⁹⁶Cd in the p1/2–g9/2 shell model with a surface delta force, spin 3

⁹⁶Cd is modelled as ten protons and ten neutrons outside an inert ⁷⁶Sr core, in the finite basis of the orbits 1p1/2 and 0g9/2 at ε = 0 and 0.9 MeV. They interact only through the surface delta force −4πA δ(Ω₁₂), with all radial integrals set to 1 and A = 0.2 MeV for pairs of isospin 0 and 0.3 MeV for isospin 1. Bound E, the lowest of the 28 levels with spin I = 3 and either parity.

After allowing for any numerical error, bounds are rounded outwards (lower ones down, upper ones up). Gaps come from the printed numbers.

Diagonal elements of the interaction V, in MeV:
p1/2–p1/2, J = 0, 1: −0.30, −0.20
p1/2–g9/2, J = 4, 5: −0.40, −0.22 (T = 0) and 0, −0.27 (T = 1)
g9/2–g9/2, J = 0…9: −1.50, −0.52, −0.36, −0.22, −0.19, −0.18, −0.11, −0.20, −0.06, −0.36
Between J = 0 pairs in p1/2, g9/2, V ≈ [−0.30, −0.67; −0.67, −1.50].

Average over all determinants of protons (p1/2)² (g9/2)⁸, neutrons (p1/2)² (g9/2)⁸. Pair counts times means of the unrounded V, isospin 0 then 1, are 3·(−0.20000) + 3·(−0.30000) for p1/2–p1/2, 16·(−0.30000) + 48·(−0.15000) for p1/2–g9/2 and 35.2·(−0.27273) + 84.8·(−0.16667) for g9/2–g9/2. With Σε = 14.4, this centroid, taken without regard to spin, is −22.83.

H is the sum over 190 pairs of V + (ε₁ + ε₂)/19, whose lowest eigenvalues, with their (J, T), are at least −1.722 (0⁺, 1), −0.569 (1⁺, 0), −0.353 (4⁻, 0), −0.269 (2⁺, 1), −0.269 (9⁺, 0) and −0.226 (5⁻, 1). So E ≥ 190·(−1.722) ≥ −327.18. By Yang's bound one pair state holds at most 20·6/(2·24) = 5/2 pairs, so filling the multiplets gives E ≥ (15/2)·(−1.722) + (15/2)·(−0.569) + (45/2)·(−0.353) + (75/2)·(−0.269) + (95/2)·(−0.269) + (135/2)·(−0.226) ≥ −63.25.

Minimizing ⟨H⟩ over two-body density matrices that obey necessary conditions gives a lower bound. Coupled to good angular momentum, the matrix has 18 entries, with ⟨I²⟩ = 12 (which fixes the spin only on average). D, Q and G require ⟨O†O⟩ ≥ 0 for O = aa, a†a† and a†a, and T1 and T2 require ⟨O†O + OO†⟩ ≥ 0 for a†a†a† and a†a†a, in blocks labelled by the rank, parity and isospin of O. Where a row's optimum clearly violates a block not yet imposed, one is named.
conditions | blocks, largest size | E ≥ | gap | violated eigenvalue | time
D | 14, 2 | −204.96 | 16308% | G(1⁺, 0): −22 | 10 ms
DQ | 28, 2 | −29.00 | 456% | G(1⁺, 0): −0.20 | 30 ms
DG | 38, 2 | −27.02 | 277% | Q(7⁺, 0): −0.12 | 40 ms
DQG | 52, 2 | −26.57 | 237% | T2(11/2⁺, 1/2): −0.052 | 40 ms
+T1 | 93, 5 | −26.57 | 237% | T2(11/2⁺, 1/2): −0.052 | 90 ms
+T2 | 140, 16 | −26.15 | 199% | – | 0.2 s
From above, diagonalization in the better parity sector (158 states, 0.4 s) gives −23.94. So −26.15 ≤ E ≤ −23.94 MeV, with the lower bound from the +T2 row, whose own certificate isn't printed. Gaps to that upper bound are shares of 1.11 MeV, the trial state's gain below the centroid.

In the trial state, the DQG certificate's squares make up its gap of 2.63 MeV (G 96%, Q 4%). Of its 24 G blocks, these matter most. Listed, from unrounded values, are the lowest eigenvalue at the DQ optimum, the MeV lost if the block is dropped, its squares' value in the trial state, and the main transitions in its leading square.
block | eigenvalue | loss | value | transitions
(5⁻, 0) | −0.18 | 0.23 | 0.14 | 78% g9/2→p1/2, 22% p1/2→g9/2
(5⁺, 0) | −0.14 | 0.10 | 0.52 | 100% g9/2→g9/2
(0⁺, 1) | 0.08 | 0.068 | 0.42 | 89% g9/2→g9/2, 11% p1/2→p1/2
(9⁺, 0) | −0.15 | 0.051 | 0.37 | 100% g9/2→g9/2
(3⁺, 0) | −0.09 | 0.019 | 0.32 | 100% g9/2→g9/2
(1⁺, 1) | −0.10 | 0.014 | 0.50 | 85% g9/2→g9/2, 15% p1/2→p1/2
(7⁺, 0) | −0.15 | 0.0097 | 0.19 | 100% g9/2→g9/2
(4⁻, 0) | −0.18 | 0.0076 | 0.04 | 82% g9/2→p1/2, 18% p1/2→g9/2

The orbits' occupations (uncertified), and the number of pairs in the fullest J = 0 isotriplet:
optimum | p1/2 | g9/2 | pairs
DQ | 3.60 | 16.40 | 5.88
DQG | 3.81 | 16.19 | 4.08
+T1 | 3.81 | 16.19 | 4.08
+T2 | 3.82 | 16.18 | 3.96
diagonalization | 3.91 | 16.09 | 2.98

With ⟨H⟩ ≤ −23.94 added, the last rung proves that the lowest state has, on average, 1.82 to 4.00 nucleons in p1/2 and 15.99 to 18.18 in g9/2.